8 particles with the screened vortex repulsion K₀(2r) in a periodic 2D cell

8 identical classical particles lie in a periodic cell of area 8, which is a rhombus with cos γ = 1/4. They and their images interact by v(r) = K₀(2r). Enclose e₀, the least value of the energy per particle e.

Bounds, including those on the frustration, are rounded outwards (lower ones down, upper ones up). Gaps come from the printed bounds.

The edges are 2.874, 2.874, and the wave exp(2πik·x) with indices (n₁ n₂) has k² = q/15.492, where q = 2n₁² + 2n₂² − n₁n₂. Take Ewald's split v = s + w with s = ∫ exp(−τr²) exp(−1/τ) dτ/(2τ) over τ > π, and let a hat denote the Fourier transform. Then e = b + ½ Σ s(r) + ½ Σ m ŵ(k). The first sum is over a particle's partners and images, averaged over particles, and the second over k ≠ 0, with m = |Σ exp(2πik·x)|²/64. The constant is b = [ŵ(0) − w(0)]/2 = 0.3557348741. Both sums are nonnegative, so e₀ ≥ 0.3557.

A Bravais lattice fits if its reciprocal basis has integer indices with determinant ±8. The best found are:
basis | q | first three r (partners) | ½ Σ s | ½ Σ m ŵ | e, at most
(1 3) (3 1) | 17, 17 | 1.048 (4), 1.136 (2), 1.76 (2) | 0.007068110 | 0.007590838 | 0.370393823
(2 2) (1 −3) | 12, 23 | 0.88 (2), 1.218 (4), 1.742 (4) | 0.0119 | 0.0130 | 0.3807
(1 −2) (3 2) | 12, 20 | 0.88 (2), 1.136 (2), 1.437 (4) | 0.0121 | 0.0132 | 0.3811
(1 2) (4 0) | 8, 32 | 0.719 (2), 1.437 (6), 1.76 (4) | 0.03328 | 0.03725 | 0.4263
None of 304 numerical descents beats the first.

Following Delsarte and Yudin, move a function g(x) = Σ g_k cos(2πk·x)/8 from the first sum to the second. Both stay nonnegative if g lies below s summed over images and g_k ≥ −ŵ(k), and the bound rises by [g₀ − g(0)]/2. Linear programs find g, and Taylor bounds on boxes prove the inequality. Gaps are relative to the 0.0147 between b and the upper bound. Unused waves have g_k = 0, so their ½ Σ m ŵ is dropped, which is listed for the best trial on the same scale. The relaxed (dual) optimum can give an unused wave an impossible m ≤ −0.002, and the first with k² < 5.5 is named.
q up to | waves | lower bound | gap | dropped | violated | seconds
5 | 8 | 0.36053 | 67% | 52% | m(2 0) = −0.22 | 0.07
8 | 16 | 0.36267 | 53% | 52% | m(2 2) = −0.091 | 0.2
17 | 26 | 0.36633 | 28% | 9.8% | m(3 −2) = −0.093 | 0.1
32 | 58 | 0.37039101 | 0.019% | under 0.1% | – | 0.4 (second of two passes)
50 | 86 | 0.370393156 | 0.0045% | under 0.1% | – | 0.1
75 | 124 | 0.370393792 | 0.00021% | under 0.1% | – | 0.08 (second of two passes)
So 0.370393792 ≤ e₀ ≤ 0.370393823. The smallest gaps also reflect the solver's tolerance, which tightens from row to row.

Some waves of the best certificate, with m averaged over those related by symmetry (uncertified; 0 means zero within the solvers' tolerance):
indices | number | q | k | ŵ | ŵ + g_k | m, relaxed | m, trial
(1 0) | 4 | 2 | 0.359 | 0.335 | 0.328 | 0 | 0
(1 1) | 2 | 3 | 0.440 | 0.214 | 0.206 | 0 | 0
(1 −1) | 2 | 5 | 0.568 | 0.0990 | 0.0855 | 0 | 0
(2 0) | 4 | 8 | 0.719 | 0.0370 | 0.0220 | 0 | 0
(2 1) | 4 | 8 | 0.719 | 0.0370 | 0.0230 | 0 | 0
(2 −1) | 4 | 12 | 0.880 | 0.0116 | 7.8×10⁻⁶ | 0 | 0
(2 2) | 2 | 12 | 0.880 | 0.0116 | 0.00191 | 0 | 0
(3 1) | 4 | 17 | 1.048 | 0.00307 | 0 | 1 | 1
(3 0) | 4 | 18 | 1.078 | 0.00238 | 6.3×10⁻⁶ | 0 | 0
(2 −2) | 2 | 20 | 1.136 | 0.00144 | 0 | 1 | 1
(3 2) | 4 | 20 | 1.136 | 0.00144 | 3.2×10⁻⁶ | 0 | 0
(3 −1) | 4 | 23 | 1.218 | 0.000688 | 2.7×10⁻⁵ | 0 | 0
(3 3) | 2 | 27 | 1.320 | 0.000263 | 0.00062 | 0 | 0

The infinite triangular crystal has e = 0.369938327. This cell provably frustrates it, by between 0.000455 and 0.000456 per particle.